Tsirelson's bound for a Bell operator with 5 + 5 observables

Hermitian operators Aᵢ on one system and Bⱼ on another all square to 1. Let E₀ be the least mean of H over all such operators and all states. Does the bound for numbers ±1 still hold?
  (a) H = A₁(B₁ + B₂ + 2B₃) + A₂(2B₁ − B₂ + 2B₄ + 2B₅) + A₃(B₂ + B₃ − B₄) + A₄(2B₂ − B₄) + A₅(2B₂ + 2B₅)
  (b) H = A₁(2B₁ + B₂ + B₃) + A₂(B₁ − 2B₂ + 2B₄ + B₅) + A₃(B₂ − 2B₃ + B₄) + A₄(2B₂ + B₄) + A₅(B₂ − B₅)
  (c) H = A₁(B₁ + B₂ + B₃) + A₂(B₁ − B₂ − B₄ + B₅) + A₃(B₂ + B₃ − B₄) + A₄(B₂ − B₄) + A₅(B₂ − B₅)

Bounds are rounded outwards (lower ones down, upper ones up). Percentages come from the rounded numbers as printed.

(a) Write H = Σ AᵢCᵢ. With numbers ±1, the best A's give −Σ|Cᵢ|, and B₁ = 1 loses nothing. The signs of the B's give Σ|Cᵢ| = 15 for +++++, 7 for ++++−, 15 for +++−+, 13 for +++−−, 11 for ++−++, 3 for ++−+−, 9 for ++−−+, 7 for ++−−−, 13 for +−+++, 13 for +−++−, 7 for +−+−+, 9 for +−+−−, 15 for +−−++, 15 for +−−+−, 7 for +−−−+, 9 for +−−−−. So classically H ≥ −15.

For operators, with braces for anticommutators,
  C₁² = 6 + {B₁, B₂} + 2{B₁, B₃} + 2{B₂, B₃}
  C₂² = 13 − 2{B₁, B₂} + 4{B₁, B₄} + 4{B₁, B₅} − 2{B₂, B₄} − 2{B₂, B₅} + 4{B₄, B₅}
  C₃² = 3 + {B₂, B₃} − {B₂, B₄} − {B₃, B₄}
  C₄² = 5 − 2{B₂, B₄}
  C₅² = 8 + 4{B₂, B₅}
Weights are chosen roughly in proportion to 1/√⟨Cᵢ²⟩ at a numerical minimum of ⟨H⟩. The anticommutators cancel or fit into squares: W = 3C₁² + 2C₂² + 4C₃² + 4C₄² + 3C₅² = 100 − {B₁, B₂} + 6{B₁, B₃} + 8{B₁, B₄} + 8{B₁, B₅} + 10{B₂, B₃} − 16{B₂, B₄} + 8{B₂, B₅} − 4{B₃, B₄} + 8{B₄, B₅} = 189 − [(1/13)(−6B₁ − 10B₂ + 13B₃ + 4B₄)² + (1/13)(−8B₁ − 8B₂ − 8B₄ + 13B₅)² + (8/377)(−18B₁ + 23B₂ + 29B₄)² + (3/7540)(31B₁ + 20B₂)² + (1/20)B₁²] ≤ 189. As ⟨AᵢCᵢ⟩² ≤ ⟨Cᵢ²⟩, Cauchy–Schwarz gives ⟨H⟩² ≤ (1/3 + 1/2 + 1/4 + 1/4 + 1/3)·189 = 315, and E₀ ≥ −3√35 ≥ −17.7483.

In a singlet, spin components along unit vectors a and b have the mean product −a·b, so an Aᵢ along Cᵢ gives minus its length. With Pauli matrices Z and X, take B₁ = Z, B₂ = (1/2)Z + (√3/2)X, B₃ = (1/2)Z + (√3/2)X, B₄ = (1/2)Z − (√3/2)X, B₅ = Z. Then
  C₁ = (5/2)Z + (3√3/2)X, of length √13
  C₂ = (9/2)Z − (3√3/2)X, of length 3√3
  C₃ = (1/2)Z + (3√3/2)X, of length √7
  C₄ = (1/2)Z + (3√3/2)X, of length √7
  C₅ = 3Z + √3 X, of length 2√3
and ⟨H⟩ = −5√3 − 2√7 − √13 ≤ −17.5573, which breaks the classical bound.

Hence −17.7483 ≤ E₀ ≤ −17.5573, a gap of 7.5% of the trial state's violation of the classical bound (17.5573 − 15 = 2.5573).

(b) The signs of the B's give Σ|Cᵢ| = 9 for +++++, 9 for ++++−, 9 for +++−+, 13 for +++−−, 11 for ++−++, 11 for ++−+−, 7 for ++−−+, 11 for ++−−−, 13 for +−+++, 9 for +−++−, 13 for +−+−+, 9 for +−+−−, 11 for +−−++, 7 for +−−+−, 7 for +−−−+, 3 for +−−−−. So classically H ≥ −13.

For operators,
  C₁² = 6 + 2{B₁, B₂} + 2{B₁, B₃} + {B₂, B₃}
  C₂² = 10 − 2{B₁, B₂} + 2{B₁, B₄} + {B₁, B₅} − 4{B₂, B₄} − 2{B₂, B₅} + 2{B₄, B₅}
  C₃² = 6 − 2{B₂, B₃} + {B₂, B₄} − 2{B₃, B₄}
  C₄² = 5 + 2{B₂, B₄}
  C₅² = 2 − {B₂, B₅}
Then W = 5C₁² + 3C₂² + 4C₃² + 5C₄² + 6C₅² = 121 + 4{B₁, B₂} + 10{B₁, B₃} + 6{B₁, B₄} + 3{B₁, B₅} − 3{B₂, B₃} + 2{B₂, B₄} − 12{B₂, B₅} − 8{B₃, B₄} + 6{B₄, B₅} = 178 − [(1/2)(−B₁ + 4B₂ − 2B₄ + 6B₅)² + (−2B₁ + B₂ + 3B₃ + 2B₄)² + (1/2)(−3B₁ + 2B₃ + 2B₄)² + (B₁ − B₃)²] ≤ 178. So ⟨H⟩² ≤ (1/5 + 1/3 + 1/4 + 1/5 + 1/6)·178 = 2047/10, and E₀ ≥ −14.3074.

Take B₁ = Z, B₂ = −(3/5)Z − (4/5)X, B₃ = (4/5)Z + (3/5)X, B₄ = (3/5)Z − (4/5)X, B₅ = (4/5)Z + (3/5)X. Then
  C₁ = (11/5)Z − (1/5)X, of length √122/5
  C₂ = (21/5)Z + (3/5)X, of length 3√2
  C₃ = −(8/5)Z − (14/5)X, of length 2√65/5
  C₄ = −(3/5)Z − (12/5)X, of length 3√17/5
  C₅ = −(7/5)Z − (7/5)X, of length 7√2/5
and ⟨H⟩ ≤ −14.1303, which breaks the classical bound.

Hence −14.3074 ≤ E₀ ≤ −14.1303, a gap of 16% of the trial state's violation of the classical bound (14.1303 − 13 = 1.1303).

(c) The signs of the B's give Σ|Cᵢ| = 4 for +++++, 8 for ++++−, 10 for +++−+, 10 for +++−−, 2 for ++−++, 6 for ++−+−, 6 for ++−−+, 6 for ++−−−, 8 for +−+++, 4 for +−++−, 8 for +−+−+, 4 for +−+−−, 10 for +−−++, 6 for +−−+−, 8 for +−−−+, 4 for +−−−−. So classically H ≥ −10.

For operators,
  C₁² = 3 + {B₁, B₂} + {B₁, B₃} + {B₂, B₃}
  C₂² = 4 − {B₁, B₂} − {B₁, B₄} + {B₁, B₅} + {B₂, B₄} − {B₂, B₅} − {B₄, B₅}
  C₃² = 3 + {B₂, B₃} − {B₂, B₄} − {B₃, B₄}
  C₄² = 2 − {B₂, B₄}
  C₅² = 2 − {B₂, B₅}
Then W = 3C₁² + 3C₂² + 3C₃² + 4C₄² + 4C₅² = 46 + 3{B₁, B₃} − 3{B₁, B₄} + 3{B₁, B₅} + 6{B₂, B₃} − 4{B₂, B₄} − 7{B₂, B₅} − 3{B₃, B₄} − 3{B₄, B₅} = 91 − [(1/6)(−3B₁ + 7B₂ + 3B₄ + 6B₅)² + (1/10)(−3B₁ − 6B₂ + 10B₃ + 3B₄)² + (1/1110)(51B₁ + 37B₂ + 69B₄)² + (1/1406)(55B₁ + 57B₄)² + (2/19)B₁²] ≤ 91. So ⟨H⟩² ≤ (1/3 + 1/3 + 1/3 + 1/4 + 1/4)·91 = 273/2, and E₀ ≥ −√546/2 ≥ −11.6834.

Take B₁ = Z, B₂ = (5/13)Z + (12/13)X, B₃ = (4/5)Z + (3/5)X, B₄ = −(12/13)Z − (5/13)X, B₅ = (5/13)Z − (12/13)X. Then
  C₁ = (142/65)Z + (99/65)X, of length √29965/65
  C₂ = (25/13)Z − (19/13)X, of length √986/13
  C₃ = (137/65)Z + (124/65)X, of length √34145/65
  C₄ = (17/13)Z + (17/13)X, of length 17√2/13
  C₅ = (24/13)X, of length 24/13
and ⟨H⟩ ≤ −11.6169, which breaks the classical bound.

Hence −11.6834 ≤ E₀ ≤ −11.6169, a gap of 4.1% of the trial state's violation of the classical bound (11.6169 − 10 = 1.6169).